Weighted clusters for the transverse-field Ising antiferromagnet on the bilayer square-kagome lattice, J = (1, 1, 1, 1), h = 2

Spins 1/2 with Pauli matrices X, Y, Z sit on the infinite bilayer square-kagome lattice. Its 2D cell has twelve sites (A1 to A4, B1 to B8), and B4(0,1) is B4 shifted by (0,1) cells. Each cell's 30 bonds form four symmetry classes:
class 1, J₁ = 1: A1–B1, A1–B2, A1–B4(0,1), A1–B5(0,1), A2–B3, A2–B6(0,1), A2–B7, A2–B8(0,1), A3–B1, A3–B2(−1,0), A3–B4, A3–B5(−1,0), A4–B3(−1,0), A4–B6, A4–B7, A4–B8(−1,0) (in a layer, making separate nets)
class 2, J₂ = 1: B1–B2, B1–B4, B2–B5, B3–B7, B3–B8, B4–B5, B6–B7, B6–B8 (in a layer, making squares)
class 3, J₃ = 1: A1–A2, A3–A4 (rungs, making dimers)
class 4, J₄ = 1: B1–B7, B2–B3, B4–B6, B5–B8 (rungs, making dimers)
H = Σ J ZᵢZⱼ − h Σ Xᵢ counts each bond once, with h = 2. Bound the ground-state energy per site, e.

Bounds are rounded outwards (lower ones down, upper ones up). Unless stated otherwise, gaps and percentages come from the printed numbers.

Let z₁, z₂, z₃, z₄ be the means of ⟨ZZ⟩ over each class and x(A), x(B) those of ⟨X⟩ over each letter's sites. Then e = (4/3)z₁ + (2/3)z₂ + (1/6)z₃ + (1/3)z₄ − (2/3)x(A) − (4/3)x(B). A site's X term anticommutes with its half of its bonds, of norm 2.5 at an A site and 2.5 at a B site. Their squares add, so e ≥ −(1/3)√(2² + 2.5²) − (2/3)√(2² + 2.5²) ≥ −3.2016.

Any state bounds e from above. These repeat a unit along the given cell vectors, perhaps with commuting or disjoint gates on top, so that interval arithmetic can evaluate them on the infinite lattice.
optimized unit | repeated by | e ≤
twelve unentangled spins | (1,0) (0,1) | −2.1117
twelve spins with 30 commuting gates exp(−iθSᶻSᶻ), one a bond, in local axes | (1,0) (0,1) | −2.2361
one 16-site and one 8-site cluster | (1,1) (1,−1) | −2.2379
two 12-site clusters joined by four 4-site gates | (1,0) (0,2) | −2.2770

For Anderson's cluster bound, spread one cell's total couplings, 16 for z₁, 8 for z₂, 2 for z₃, 4 for z₄, −8 for x(A) and −16 for x(B), over the matching terms in a cluster, to make an operator W. Averaged over its symmetry copies, ⟨W⟩ = 12e in the ground state, so e ≥ λ/12 for its lowest eigenvalue λ. The weights can be tuned, and other terms added with weights that cancel over equivalent places, since neither changes that average. These are four of 34 clusters tried with tuned weights, each the best trade-off of bound and simplicity in its size range, except IV, picked as a weaker contrast:
I, a class-1 bond with five of its seven neighbours: A1, B1, B2, A2, B7, B4, A3
II, a class-1 bond with its seven neighbours: A1, B1, B2, A2, B7, B4, A3, B4(0,1), B5(0,1)
III, a class-4 bond with its eight neighbours: B1, B7, B2, B3, B4, B6, A1, A2, A3, A4
IV, a class-3 bond with its eight neighbours: A1, A2, B1, B2, B3, B7, B4(0,1), B5(0,1), B6(0,1), B8(0,1)

The table has certified lower bounds on e, with the number of free weights in brackets. The gap is from a row's best bound to the best trial state's energy, relative to that energy's magnitude, 2.2770.
cluster | sites | bonds by class | equal weights | tuned weights | added pair terms | added three-site terms | gap | seconds
I | 7 | 5+2+1+1 | −2.4934 | −2.3694 (10) | −2.3384 (35) | −2.3369 (138) | 2.6% | 1
II | 9 | 7+3+1+1 | −2.5052 | −2.3521 (15) | −2.3221 (58) | not run | 2.0% | 2
III | 10 | 8+4+2+3 | −2.3696 | −2.3405 (3) | −2.3298 (10) | −2.3296 (42) | 2.3% | 2
IV | 10 | 8+4+1+4 | −2.3599 | none free | none free | none free | 3.6% | <0.1
On II, tuned weights close 67% of the gap from −2.5052 and added pair terms 13%. The 9 sites of II beat the 10 of IV by 0.0378.

Number the sites of III from 1 to 10. Each row's terms share its weight evenly.
for | terms | equal weight | mean in a ground state of that W | tuned weight
z₁ | 1–7, 1–9, 2–8, 2–10 | 8 | −0.290 | 10
z₁ | 3–7, 4–8, 5–9, 6–10 | 8 | −0.224 | 6
z₂ | 1–3, 1–5, 2–4, 2–6 | 8 | −0.220 | 8
z₃ | 7–8, 9–10 | 2 | −0.348 | 2
z₄ | 1–2 | 4/3 | −0.406 | 4
z₄ | 3–4, 5–6 | 8/3 | −0.315 | 0
x(A) | 7, 8, 9, 10 | −8 | 0.859 | −8
x(B) | 1, 2 | −16/3 | 0.785 | −14.7
x(B) | 3, 4, 5, 6 | −32/3 | 0.884 | −1.3
Equal weights let x(B) be 0.785 on site 1 but 0.884 on the equivalent site 3. Tuning gives these two terms the weights −7.4 and −0.33, and both means become 0.839 in a mixture of the tuned W's lowest states. With these rounded weights, interval Cholesky factorization proves W ≥ −28.0859, so e ≥ −2.3405.

That optimum still tells apart operators that the lattice makes equivalent. Added terms equalize the sets (a) and (b) in turn, each the best of up to four tried, using two of the seven further free weights.
set | added terms | mean just before its turn | weight
(a) | Y₁Y₇, Y₂Y₈, Y₁Y₉, Y₂Y₁₀ | 0.186 | −2.2
(a) | Y₃Y₇, Y₄Y₈, Y₅Y₉, Y₆Y₁₀ | 0.294 | 2.2
(b) | Y₂Y₇, Y₁Y₈, Y₂Y₉, Y₁Y₁₀ | −0.027 | 0.7
(b) | Y₄Y₇, Y₃Y₈, Y₆Y₉, Y₅Y₁₀ | −0.080 | −0.7
The nine earlier weights are now 9, 7, 8, 2, 4.2, −0.2, −8, −14, −2. With this rounding, W ≥ −27.9643, so e ≥ −2.3304, a gain of 0.0101. With unrounded weights, the two steps bring 86% and 14% of the gain. The table's −2.3298 comes from a separate certificate, with all ten free weights tuned to seven decimals.

The best lower bound is the table's entry for II with added pair terms, whose certificate isn't printed. So −2.3221 ≤ e ≤ −2.2770, which is 0.1653 to 0.2104 below the unentangled state's −2.1117. Diagonalizing 12 sites with periods (1,0) (0,1) gives an uncertified −2.2810.
uncertified mean | optimum of cluster II | best trial state | difference × coefficient in e
z₁ | −0.1941 | −0.1555 | 0.0515
z₂ | −0.2711 | −0.2588 | 0.0082
z₃ | −0.3564 | −0.3170 | 0.0066
z₄ | −0.4154 | −0.3310 | 0.0281
x(A) | 0.8581 | 0.8882 | −0.0201
x(B) | 0.8344 | 0.8564 | −0.0293
The last column adds up to 0.0450, which differs from cluster II's gap of 0.0451 owing to rounding.

Retuning cluster III, without added terms, at other values of h gives these bounds, beside some of its uncertified means:
h | e ≥ | x(A) | x(B)
0.5 | −1.2978 | 0.47 | 0.44
1 | −1.5773 | 0.67 | 0.64
1.5 | −1.9342 | 0.79 | 0.76
2.5 | −2.7773 | 0.91 | 0.89
3 | −3.2331 | 0.94 | 0.92
4 | −4.1763 | 0.96 | 0.95
Used as a trial state at another h, the original ground state has energy e + (−(1/3)x(A) − (2/3)x(B))(h − 2), which can't be below that row's bound. Since e ≤ −2.2770, h = 4 gives (1/3)x(A) + (2/3)x(B) ≤ (−4.1763 + 2.2770)/(−2) ≤ 0.950 and h = 1 gives (1/3)x(A) + (2/3)x(B) ≥ (−1.5773 + 2.2770)/1 ≥ 0.699.